Sums of squares for a spin-½ chain with XIZ, ZIX, XXZ, ZXX and Z terms

Each site n ∈ ℤ has a spin ½, with Pauli matrices Xₙ, Yₙ, Zₙ, and

H = Σₙ [XₙZₙ₊₂ + ZₙXₙ₊₂ + XₙXₙ₊₁Zₙ₊₂ + ZₙXₙ₊₁Xₙ₊₂ − 0.5 Zₙ].

Bound the ground-state energy per site, e, by writing H as a constant plus squares.

Bounds are rounded outwards (lower ones down, upper ones up), but values after ≈ are rounded to the nearest. Gaps come from the printed numbers.

Term by term, e ≥ −4.5. Anticommuting terms do better, with a term shared among its translates where that helps: (0.5X₁X₂Z₃ + 0.5X₂X₃Z₄ − 0.5Z₂)² = 0.75, (0.5X₁Z₃ + 0.5X₃Z₅)² = 0.5 and (0.5Z₁X₂X₃ + 0.5Z₂X₃X₄ + Z₃X₅)² = 1.5, so e ≥ −√0.75 − √0.5 − √1.5 ≥ −2.798.

A square A†A has a nonnegative mean, and a Pauli string's lies in [−1, 1]. Write ≃ for equality once summed over translates.
A = 9 + 6X₁Z₃ + 5X₂X₃Z₄ + 5X₃X₄Z₅ has A†A = 167 + 108X₁Z₃ + 90X₂X₃Z₄ + 90X₃X₄Z₅ ≃ 167 + 108X₁Z₃ + 180X₁X₂Z₃.
B = 2 − Z₄ + Z₁X₃ + X₂Z₄ + Z₁X₂X₃ + Z₃X₄X₅ has B†B = 9 − 4Z₄ + 4Z₁X₃ + 4X₂Z₄ + 4Z₁X₂X₃ + 4Z₃X₄X₅ ≃ 9 − 4Z₁ + 4X₁Z₃ + 4Z₁X₃ + 8Z₁X₂X₃.
C = 5 − X₃ + 3Z₁X₃ + 3Z₃X₅ + Z₁X₂X₃ + Z₃X₄X₅ has C†C = 46 − 6Z₁ + 6X₂ − 10X₃ + 6X₄ − 2Z₁X₂ + 30Z₁X₃ + 30Z₃X₅ + 10Z₁X₂X₃ + 10Z₃X₄X₅ ≃ 46 + 2X₁ − 6Z₁ − 2Z₁X₂ + 60Z₁X₃ + 20Z₁X₂X₃.
The summand of H is then ≃ (1/180) A†A + (1/10) B†B + (1/100) C†C − 2059/900 − (1/50) X₁ − (1/25) Z₁ + (1/50) Z₁X₂, so e ≥ −2059/900 − 1/50 − 1/25 − 1/50 = −2131/900 ≈ −2.3678.

Matrix-product states of bond dimension χ give e ≤ −1.637 (χ = 2), −1.849 (χ = 4), −1.857 (χ = 8) and −1.858 (χ = 16 to 32). From its unrounded means, the best has ⟨A†A⟩ = 22.3, ⟨B†B⟩ = 2.39 and ⟨C†C⟩ = 6.8. With their weights these contribute 0.124 + 0.239 + 0.068 = 0.431 to its excess of about 0.510 over −2131/900, and the leftover strings the rest. The best product state found has −1.428, which puts the correlation energy at about 0.430. Gaps to −1.858 below are fractions of that.

A semidefinite program finds the best squares built from all strings, of limited length, in a window of sites, with leftover terms of H bounded by their size:

most factors | most sites spanned | window | strings | e ≥ | gap | time
1 | 1 | 4 | 13 | −4.062 | 513% | 0.02 s
1 | 1 | 12 | 37 | −4.047 | 509% | 0.03 s
2 | 2 | 4 | 40 | −2.507 | 151% | 0.03 s
2 | 2 | 10 | 112 | −2.483 | 145% | 0.4 s
2 | 3 | 6 | 100 | −2.046 | 44% | 0.2 s
3 | 3 | 4 | 112 | −2.50001 | 149% | 0.2 s
3 | 3 | 6 | 208 | −1.965 | 25% | 3 s
2 | 3 | 10 | 184 | −2.007 | 35% | 2 s

So −1.965 ≤ e ≤ −1.858. The lower bound comes from the row (3, 3, 6), by a separate certificate that is not printed. The row (2, 3, 6) falls from −2.046 to −2.179 when the squares may not use Xₙ anywhere, −2.119 without Zₙ, −2.083 without XₙXₙ₊₁, −2.079 without ZₙXₙ₊₁, −2.079 without XₙZₙ₊₁, −2.073 without Yₙ, −2.066 without XₙYₙ₊₂ and −2.066 without YₙXₙ₊₂. Other strings, which it uses no more than these, were not tested.

uncertified mean | best row's optimum | trial state
XₙZₙ₊₂ | −0.583 | −0.570
ZₙXₙ₊₂ | −0.583 | −0.570
XₙXₙ₊₁Zₙ₊₂ | −0.472 | −0.462
ZₙXₙ₊₁Xₙ₊₂ | −0.472 | −0.462
Zₙ | −0.291 | −0.411
Xₙ | 0.489 | 0.582
ZₙXₙ₊₁ | −0.202 | −0.290